Ising model on the ABC-stacked triangular lattice, with J₁, J₂, J₃, J₄, J₅ and J₆

The infinite ABC-stacked triangular lattice consists of the integer points (x, y, z) with x − y ≡ z mod 3, with metric R² = x² + xy + y² + 4z². Each site has a spin σ = ±1, and H = Σ J σᵢσⱼ, counting each pair once, with couplings labelled by symmetry class.

class | R² | example | pairs per site
1 | 3 | (0,0,0) to (1,1,0) | 3
2 | 5 | (0,0,0) to (1,0,1) | 3
3 | 8 | (0,0,0) to (0,2,1) | 3
4 | 9 | (0,0,0) to (3,0,0) | 3
5 | 11 | (0,0,0) to (2,1,1) | 6
6 | 12 | (0,0,0) to (2,2,0) | 3

Bound the ground-state energy per site, E₀, for (J₁, J₂, J₃, J₄, J₅, J₆) = (10, 5, 4, −5, 2, 2), (−8, 6, −6, 4, 1, 7), (8, 1, 3, −2, −1, 2), (6, 2, −1, 2, −1, 1) and (8, −6, −3, 2, 2, 1).

With spatial averages C = ⟨σᵢσⱼ⟩, the energy per site is E = 3J₁C₁ + 3J₂C₂ + 3J₃C₃ + 3J₄C₄ + 6J₅C₅ + 3J₆C₆. An inequality that holds in every state of a small cluster can be averaged over all the cluster's symmetry images. That makes it a linear constraint on these moments in any configuration, periodic or not. Below, a, b, c, … are the values on a cluster's sites, in order, and brackets give the classes of their pairs. Each step adds a constraint that the last optimum violates, and minimizes E again. The steps were picked from a wider search, with the final certificate known.

For (10, 5, 4, −5, 2, 2), E = 30C₁ + 15C₂ + 12C₃ − 15C₄ + 12C₅ + 6C₆. Term by term, E ≥ −90 at the moments (C₁, C₂, C₃, C₄, C₅, C₆) = (−1, −1, −1, 1, −1, −1).
On the equilateral triangle a (2,−1,0), b (0,0,0), c (1,1,0) [all pairs in class 1], ⟨(a+b+c)²⟩ = 3 + 6C₁ ≥ 1, as the sum is odd, so L₁ = 1 + 3C₁ ≥ 0. It was −2 at the last optimum; now linear programming gives E ≥ −70 at (−1/3, −1, −1, 1, −1, −1).
On the triangle a (0,0,0), b (2,2,0), c (0,2,1) [ac, bc in class 3; ab in 6], (a+b+c)² ≥ 1 gives L₂ = 1 + 2C₃ + C₆ ≥ 0. It was −2; now E ≥ −58 at (−1/3, −1, −1, 1, −1, 1).
On (0,0,0), (1,1,0), (1,0,1) [ab in 1; ac, bc in 2], (a+b+c)² ≥ 1 gives L₃ = 1 + C₁ + 2C₂ ≥ 0. It was −4/3; now E ≥ −48 at (−1/3, −1/3, −1, 1, −1, 1).
On (0,0,0), (−1,2,0), (2,1,1) [ab in 1; ac, bc in 5], (a+b+c)² ≥ 1 gives L₄ = 1 + C₁ + 2C₅ ≥ 0. It was −4/3; now E ≥ −40 at (−1/3, −1/3, −1, 1, −1/3, 1).
On (0,0,0), (3,0,0), (0,2,1) [ac in 3; ab in 4; bc in 5], (a−b+c)² ≥ 1 gives L₅ = 1 + C₃ − C₄ − C₅ ≥ 0. It was −2/3, but (−1/3, −1/3, −1/3, 1, −1/3, −1/3) still reaches −40.
On a (2,−1,0), b (0,0,0), c (1,1,0), d (2,1,1), e (0,2,1) [ab, ac, bc, de in 1; cd, ce in 2; ad, be in 3; ae, bd in 5], ⟨(a+b+c+d+e)²⟩ = 5 + 8C₁ + 4C₂ + 4C₃ + 4C₅ ≥ 1, so L₆ = 1 + 2C₁ + C₂ + C₃ + C₅ ≥ 0. It was −2/3; now E ≥ −36 at (−1/3, −1/3, 0, 1, 0, −1).
On (0,0,0), (3,0,0), (2,2,0) [bc in 1; ab in 4; ac in 6], (a−b+c)² ≥ 1 gives L₇ = 1 − C₁ − C₄ + C₆ ≥ 0. It was −2/3; now E ≥ −32 at (−1/3, −1/3, 0, 1, 0, −1/3).
On (0,0,0), (3,0,0), (1,0,1) [ac in 2; bc in 3; ab in 4], (a−b+c)² ≥ 1 gives L₈ = 1 + C₂ − C₃ − C₄ ≥ 0. It was −1/3; now E ≥ −94/3 at (−1/3, −1/9, −1/9, 1, −1/9, −1/3).
The certificate is E + 94/3 = (10/3)L₁ + L₅ + 13L₆ + 6L₇ + 2L₈ + 6(1 − C₄), in which no term is negative. From above, a search of periodic cells suggests σ = −1 only where 2x + z ≡ 0, 1, 4 mod 6 (6-site cell). Per cell 12 of 18, 10 of 18, 10 of 18, 0 of 18, 20 of 36 and 12 of 18 pairs are antiparallel, which matches the optimum, so E₀ = −94/3.
Relative to the ordering energy (a uniformly random configuration’s energy minus this one’s), 94/3, the gap went 187%, 123%, 85%, 53%, 28%, 28%, 15%, 2.1%, 0, and dropping one constraint reopens it to 21% (L₁), 2.1% (L₅), 28% (L₆), 12% (L₇) or 2.1% (L₈). For general couplings the multipliers are (3J₁ − 2J₂ − 2J₃ − 4J₅ + 3J₆)/3 on L₁, J₂ + J₃ − 4J₅ on L₅, J₂ + J₃ + 2J₅ on L₆, 3J₆ on L₇, 2J₂ − J₃ − 2J₅ on L₈ and 6J₅ − 3J₂ − 3J₄ − 3J₆ on (1 − C₄). Varying J₂ alone, the proof holds for 4 ≤ J₂ ≤ 7.

For (−8, 6, −6, 4, 1, 7), E = −24C₁ + 18C₂ − 18C₃ + 12C₄ + 6C₅ + 21C₆. With L₁ to L₈, E ≥ −99 at (1, −1, 1, −1, −1, −1).
On (0,0,0), (1,1,0), (0,2,1) [ab in 1; bc in 2; ac in 3], (b+c−a)² ≥ 1 gives L₉ = 1 − C₁ + C₂ − C₃ ≥ 0. It was −2; now E ≥ −63 at (1, 0, 0, −1, −1, −1).
On (4,−2,0), (0,0,0), (2,2,0) [all pairs in class 6], (a+b+c)² ≥ 1 gives L₁₀ = 1 + 3C₆ ≥ 0. It was −2; now E ≥ −49 at (1, −1/3, −1/3, −1, −1, −1/3).
On (0,0,0), (3,0,0), (0,3,0) [all pairs in class 4], (a+b+c)² ≥ 1 gives L₁₁ = 1 + 3C₄ ≥ 0. It was −2; now E ≥ −41 at (1, −1/3, −1/3, −1/3, −1, −1/3).
On (0,0,0), (1,1,0), (2,2,0) [ab, bc in 1; ac in 6], (a−b+c)² ≥ 1 gives L₁₂ = 1 − 2C₁ + C₆ ≥ 0. It was −4/3; now E ≥ −35 at (1/3, −2/3, 0, −1/3, −2/3, −1/3).
On (−2,1,0), (0,3,0), (1,0,1) [ac, bc in 5; ab in 6], (a+b+c)² ≥ 1 gives L₁₃ = 1 + 2C₅ + C₆ ≥ 0. It was −2/3; now E ≥ −33 at (1/3, −2/3, 0, −1/3, −1/3, −1/3).
On a (2,−1,0), b (0,0,0), c (−2,1,0), d (1,1,0), e (0,2,1) [ab, ad, bc, bd in 1; de in 2; be in 3; cd in 4; ae, ce in 5; ac in 6], ⟨(a−b+c+d+e)²⟩ = 5 − 4C₁ + 2C₂ − 2C₃ + 2C₄ + 4C₅ + 2C₆ ≥ 1, so L₁₄ = 2 − 2C₁ + C₂ − C₃ + C₄ + 2C₅ + C₆ ≥ 0. It was −2/3; now E ≥ −31 at (1/3, −2/3, 0, −1/3, 0, −1/3).
The certificate is E + 31 = 15L₉ + (11/2)L₁₀ + 3L₁₁ + (3/2)L₁₂ + 3L₁₄. Take σ = −1 only where x + 2y + z ≡ 0, 1 mod 4 (4-site cell). Per cell 4 of 12, 10 of 12, 6 of 12, 8 of 12, 12 of 24 and 8 of 12 pairs are antiparallel, which matches the optimum, so E₀ = −31.
Relative to the ordering energy, 31, the gap went 219%, 103%, 58%, 32%, 13%, 6.5%, 0, and dropping one constraint reopens it to 32% (L₉), 35% (L₁₀), 19% (L₁₁), 6.5% (L₁₂) or 6.5% (L₁₄). The simpler choice of σ = −1 only where 4x + 2y − z ≡ 0 mod 9 (3-site cell) has moments (1/9, −1/3, 1/9, −1/3, 5/9, 1/9), so the certificate's nonzero terms are L₉ = 4/9, L₁₀ = 4/3, L₁₂ = 8/9 and L₁₄ = 20/9, and it lies 15·(4/9) + (11/2)·(4/3) + (3/2)·(8/9) + 3·(20/9) = 22 above the lower bound.

For (8, 1, 3, −2, −1, 2), E = 24C₁ + 3C₂ + 9C₃ − 6C₄ − 6C₅ + 6C₆. With L₁ to L₁₄, E ≥ −18 at (−1/3, −1/3, −1/3, 1/3, 1/3, −1/3).
On a (0,0,0), b (1,1,0), c (−1,2,0), d (1,0,1), e (0,2,1) [ab, ac, bc, de in 1; ad, bd, be, ce in 2; ae, cd in 3], ⟨(a+b+c+d+e)²⟩ = 5 + 8C₁ + 8C₂ + 4C₃ ≥ 1, so L₁₅ = 1 + 2C₁ + 2C₂ + C₃ ≥ 0. It was −2/3; now E ≥ −17 at (−1/3, 0, −1/3, 2/3, 0, −1/3).
The certificate is E + 17 = 7L₁ + (3/4)L₂ + 6L₅ + (7/4)L₁₀ + (3/2)L₁₅. Take σ = −1 only where y + 4z ≡ 0, 1, 3, 6 mod 8 (8-site cell). Per cell 16 of 24, 12 of 24, 16 of 24, 4 of 24, 24 of 48 and 16 of 24 pairs are antiparallel, which matches the optimum, so E₀ = −17.
Relative to the ordering energy, 17, the gap went 5.9%, 0, and dropping one constraint reopens it to 82% (L₁), 5.9% (L₂), 47% (L₅), 21% (L₁₀) or 5.9% (L₁₅). For general couplings the multipliers are J₁ − J₂ + J₄ − 2J₅ on L₁, (6J₃ + 9J₄ − 3J₂ − 6J₅)/4 on L₂, −3J₄ on L₅, 6J₅ − 3J₄ on L₆, (J₂ − 2J₃ − 3J₄ + 2J₅ + 4J₆)/4 on L₁₀ and (3J₂ + 3J₄ − 6J₅)/2 on L₁₅. Varying J₃ alone, the proof holds for 5/2 ≤ J₃ ≤ 13/2. Below 5/2 the structure is beaten by σ = −1 only where 2x + z ≡ 0, 1, 4 mod 6 (6-site cell), with moments (−1/3, −1/9, −1/9, 1, −1/9, −1/3). Above 13/2 it is beaten by σ = −1 only where x + z ≡ 0 mod 2 (2-site cell), with moments (−1/3, 1/3, −1, −1/3, 1/3, 1).

For (6, 2, −1, 2, −1, 1), E = 18C₁ + 6C₂ − 3C₃ + 6C₄ − 6C₅ + 3C₆. With L₁ to L₁₅, E ≥ −20 at (−1/3, −1/3, 1, −1/3, 1, −1/3).
On the sites of L₄, (a+b−c)² ≥ 1 gives L₁₆ = 1 + C₁ − 2C₅ ≥ 0. It was −4/3; now E ≥ −16 at (−1/3, −1/3, 1, −1/3, 1/3, −1/3).
On the sites of L₂, (a+b−c)² ≥ 1 gives L₁₇ = 1 − 2C₃ + C₆ ≥ 0. It was −4/3; now E ≥ −14 at (−1/3, −1/3, 1/3, −1/3, 1/3, −1/3).
On a (2,−1,0), b (0,0,0), c (3,0,0), d (2,2,0), e (0,2,1) [ab, ac, cd in 1; be, de in 3; ad, bc in 4; ae, ce in 5; bd in 6], ⟨(a+b+c+d−e)²⟩ = 5 + 6C₁ − 4C₃ + 4C₄ − 4C₅ + 2C₆ ≥ 1, so L₁₈ = 2 + 3C₁ − 2C₃ + 2C₄ − 2C₅ + C₆ ≥ 0. It was −4/3; now E ≥ −10 at (−1/3, −1/3, 1/3, −1/3, 1/3, 1).
The certificate is E + 10 = L₁ + 3L₁₅ + 3L₁₈. Take σ = −1 only where y + 2z ≡ 0, 1 mod 4 (4-site cell). Per cell 8 of 12, 8 of 12, 4 of 12, 4 of 12, 8 of 24 and 8 of 12 pairs are antiparallel, and the moments are (−1/3, −1/3, 1/3, 1/3, 1/3, −1/3), so E₀ = −10.
Relative to the ordering energy, 10, the gap went 100%, 60%, 40%, 0, and dropping one constraint reopens it to 16% (L₁), 20% (L₁₅) or 40% (L₁₈). The simpler choice of σ = −1 only where y ≡ 0 mod 2 (2-site cell) has moments (−1/3, −1/3, 1, −1/3, −1/3, 1), so the certificate's nonzero term is L₁₅ = 2/3, and it lies 3·(2/3) = 2 above the lower bound.

For (8, −6, −3, 2, 2, 1), E = 24C₁ − 18C₂ − 9C₃ + 6C₄ + 12C₅ + 3C₆. With L₁ to L₁₈, E ≥ −38 at (−1/3, 1, 1, −1/3, −1/3, 1).
On the sites of L₁₅, ⟨(a+b+c−d−e)²⟩ = 5 + 8C₁ − 8C₂ − 4C₃ ≥ 1, so L₁₉ = 1 + 2C₁ − 2C₂ − C₃ ≥ 0. It was −8/3; now E ≥ −18 at (−1/3, 1/3, −1/3, −1/3, −1/3, −1/3).
On a (1,−2,0), b (2,−1,0), c (0,0,0), d (3,0,0), e (1,1,0), f (−1,2,0), g (1,0,1) [ab, ac, bc, bd, be, ce, cf, de, ef in 1; bg, cg, eg in 2; ag, dg, fg in 3; ae, bf, cd in 4; ad, af, df in 6], ⟨(a+b+c+d+e+f−g)²⟩ = 7 + 18C₁ − 6C₂ − 6C₃ + 6C₄ + 6C₆ ≥ 1, so L₂₀ = 1 + 3C₁ − C₂ − C₃ + C₄ + C₆ ≥ 0. It was −2/3; now E ≥ −226/13 at (−5/39, 23/39, −17/39, −1/3, −17/39, −5/39).
On a (2,−1,0), b (0,0,0), c (3,0,0), d (1,0,1), e (0,2,1) [ab, ac, de in 1; ad, bd in 2; be, cd in 3; bc in 4; ae, ce in 5], ⟨(a+b+c−d+e)²⟩ = 5 + 2C₁ − 4C₂ + 2C₄ + 4C₅ ≥ 1, so L₂₁ = 2 + C₁ − 2C₂ + C₄ + 2C₅ ≥ 0. It was −20/39; now E ≥ −17 at (0, 1/3, 1/3, −1/3, −1/2, 0).
On a (0,0,0), b (1,1,0), c (−1,2,0), d (0,3,0), e (1,0,1), f (−1,1,1), g (0,2,1) [ab, ac, bc, bd, cd, ef, eg, fg in 1; ae, af, be, bg, cf, cg, dg in 2; ag, bf, ce in 3; ad in 4; de, df in 5], ⟨(d+e+f+g−a−b−c)²⟩ = 7 + 8C₁ − 10C₂ − 6C₃ − 2C₄ + 4C₅ ≥ 1, so L₂₂ = 3 + 4C₁ − 5C₂ − 3C₃ − C₄ + 2C₅ ≥ 0. It was −1/3; now E ≥ −50/3 at (−1/9, 1/3, 1/9, −1/3, −4/9, 1/9).
The certificate is E + 50/3 = 3L₄ + (2/3)L₁₁ + 3L₁₉ + 3L₂₀ + 2L₂₁ + L₂₂. Take σ = −1 only at (0,1,−1), (0,0,0), (0,3,0), (1,4,0), (4,0,1), (0,2,1), with periods (2,2,0), (−1,0,2), (5,−4,0) (12-site cell). Per cell 20 of 36, 12 of 36, 16 of 36, 24 of 36, 52 of 72 and 16 of 36 pairs are antiparallel, which matches the optimum, so E₀ = −50/3.
Relative to the ordering energy, 50/3, the gap went 128%, 8.0%, 4.3%, 2.0%, 0, and dropping one constraint reopens it to 9.5% (L₄), 8.0% (L₁₁), 4.0% (L₁₉), 8.0% (L₂₀), 4.3% (L₂₁) or 2.0% (L₂₂). As C₆ = 1/9 − L₄ − (4/9)L₁₁ − 2L₁₉ + L₂₀ + (2/3)L₂₁ + (1/3)L₂₂, any configuration within ε of E₀ has 1/9 − (2/3)ε ≤ C₆ ≤ 1/9 + (1/3)ε.

The searches whose results were kept took 1 s.